An exciton moving across a magnetic field

An electron and a hole with mass ratio m_h/m_e = 3 have pseudomomentum K = 2 across a field B = 4, which puts their guiding centres K/B = 0.5 apart. In units with reduced mass and Coulomb coupling 1, their relative motion has H = ½(p + A)² + 1.5(x − 0.5)² + 1.5y² − 1/r, with A = (−y, x, 0). Enclose E, the lowest level with even parity under z → −z, in the 3D continuum.

Bounds, including intermediate ones, are rounded outwards (lower ones down, upper ones up), and each ε up to which W ≥ 0 is proved is rounded down. Gaps and percentages come from the printed numbers.

Expanded, H = H₀ − 1/r with H₀ = ½p² + 2ρ² − 1.5x + L_z + 0.375, where ρ² = x² + y². Its normal modes have Ω⁴ − 10Ω² + 9 = 0, or Ω = 1 and 3, and motion along z is free. So its spectrum in the sector starts at E₀ = 2.

By the diamagnetic inequality, 0.28(p + A)² − 1/r ≥ −0.5/0.56. The rest of H is at least 1.230, so E ≥ 0.337. Giving 0.23p² to the attraction puts its level n = 1 at −0.5/0.46. Then H₀ − 0.23p² has Ω⁴ − 6.32Ω² + 1.3456 = 0, or Ω = 0.46969 and 2.4697; and a classical minimum of −69/464, so it's at least 1.320. Together, E ≥ 0.233. From above, the trial function e^(−λr) with nℓ, m = 1s, 0 has ⟨H⟩ = 0.5λ² − λ + 0.375 + 4/λ², and λ = 2 gives E ≤ 1.375.

To prove E ≥ ε, show that H − ε has no negative eigenvalue. For a share t of the kinetic energy, write H − ε = [t(p² + λ²)/2 − 1/r] + W. The bracket is diagonal in the Sturmians, which are Coulomb functions with the common exponent λ and ⟨1/r⟩ = 1. Its entries are tλn − 1, with n = radial nodes + ℓ + 1, so only the first few are negative. If W ≥ 0, then W ≥ WP(PWP)⁻¹PW for any projector P (Aronszajn), and with P on a few Sturmians that leaves a finite matrix. For one function φ, with w = ⟨s, Wφ⟩ on each Sturmian s, the determinant changes sign, so that one negative eigenvalue is lifted, if ⟨φ, Wφ⟩ + Σw²/(tλn − 1) < 0. Sturmians left out of a table have w = 0.

Take t = 0.294, λ = 2.5 and ε = 0.68. Then H₀ − 0.147p² has Ω⁴ − 7.648Ω² + 3.327 = 0, or Ω = 0.68048 and 2.6805; and a classical minimum of −0.060444, so it's at least 1.6200. That is at least ε + tλ²/2 = 1.59875, so W ≥ 0. For the single Sturmian φ with nℓ, m = 1s, 0, which L_z annihilates,
  Wφ = [1.765/r − 3.43 + 2ρ² − 1.5x]φ.
The table has each operator's element between s and φ at λ = 1. By scaling, w is their sum with the weights −3.43/2.5 = −1.372, 2/2.5³ = 0.128 and −1.5/2.5² = −0.24, plus 1.765 for s = φ.
s (nℓ, m) | overlap | ρ² | x | w | tλn − 1 | w²/(tλn − 1)
1s, 0 | 1 | 2 | 0 | 0.6490 | −0.265 | −1.589
2s, 0 | −√2/2 | −3√2 | 0 | 0.4271 | 0.47 | 0.3881
2p, 1 | 0 | 0 | −1 | 0.2400 | 0.47 | 0.1226
2p, −1 | 0 | 0 | 1 | −0.2400 | 0.47 | 0.1226
3s, 0 | 0 | 2√3 | 0 | 0.4434 | 1.205 | 0.1632
3p, 1 | 0 | 0 | 1/2 | −0.1200 | 1.205 | 0.01195
3p, −1 | 0 | 0 | −1/2 | 0.1200 | 1.205 | 0.01195
3d, 0 | 0 | −√6 | 0 | −0.3135 | 1.205 | 0.08156
4s, 0 | 0 | −1 | 0 | −0.1280 | 1.94 | 0.008445
4d, 0 | 0 | 1 | 0 | 0.1280 | 1.94 | 0.008445
The last column and ⟨φ, Wφ⟩ = 0.6490 add up to −0.021 < 0. That lifts the bracket's only negative entry, so E ≥ 0.68.

Now P takes all Sturmians with n ≤ N. The upper bound is Rayleigh–Ritz's in the same shells, with its own λ, and both are checked in interval arithmetic.
N | functions | λ | t | lower | upper | gap/binding | seconds, given λ
1 | 1 | 2.4 | 0.31 | 0.69 | 1.38 | 0.61 | 0.02
2 | 4 | 3 | 0.216 | 0.75 | 1.08 | 0.29 | 0.03
3 | 10 | 2.5 | 0.268 | 0.818 | 0.958 | 0.12 | 0.03
5 | 35 | 3 | 0.198 | 0.859 | 0.889 | 0.027 | 0.04
7 | 84 | 4 | 0.122 | 0.8729 | 0.8783 | 0.0048 | 0.1
10 | 220 | 4 | 0.12 | 0.87571 | 0.87625 | 4.8e-4 | 0.2
14 | 560 | 4 | 0.122 | 0.876047 | 0.876075 | 2.5e-5 | 3
The binding energy obeys 1.123925 ≤ E₀ − E ≤ 1.123953, and relative gaps use its lower end. The earlier lower bounds fall short of the best upper one by 48% (diamagnetic inequality), 57% (shared kinetic energy) and 17% (one-function projection).

Keeping only the lowest angular momenta, at N = 10 and the same λ, with t searched afresh:
max ℓ | its weight in ψ at N = 14 (uncertified) | lower | upper
0 | 0.8432 | 0.66 | 1.20
1 | 0.1019 | 0.805 | 0.99
2 | 0.0408 | 0.850 | 0.916
3 | 0.0091 | 0.865 | 0.892
4 | 0.0032 | 0.8706 | 0.8830

At N = 10 and λ = 4, a small t leaves more Sturmians with tλn < 1, and a large t makes W ≥ 0 fail sooner:
t | 1/(tλ) | W ≥ 0 is proved up to ε = | lower
0.01 | 25.0 | 1.908 | none found
0.03 | 8.33 | 1.725 | 0.863
0.07 | 3.57 | 1.359 | 0.8746
0.12 | 2.08 | 0.898 | 0.87571
0.23 | 1.09 | −0.127 | −0.13

The best Ritz function's moments (uncertified), with the first trial's in brackets, are ⟨1/r⟩ ≈ 1.54 (2.00), ⟨x²⟩ ≈ 0.310 (0.250), ⟨y²⟩ ≈ 0.203 (0.250), ⟨z²⟩ ≈ 0.525 (0.250), ⟨x⟩ ≈ 0.304 (0) and ⟨L_z⟩ ≈ −0.0944 (0).

The sector's lowest level of H + gx is concave in g, and its slope is the mean ⟨x⟩. So the chords between lower bounds at ±g and E ≤ 0.876075 enclose that mean.
g | lower at g | lower at −g | mean ≥ | ≤
0.4 | 0.979237 | 0.734706 | 0.257 | 0.354
0.04 | 0.888005 | 0.863707 | 0.298 | 0.310
0.005 | 0.877563 | 0.874523 | 0.297 | 0.311
The exciton's velocity is dE/dK = 0.75·(0.5 − ⟨x⟩), so 0.1425 ≤ dE/dK ≤ 0.1515, against 0.375 without the field.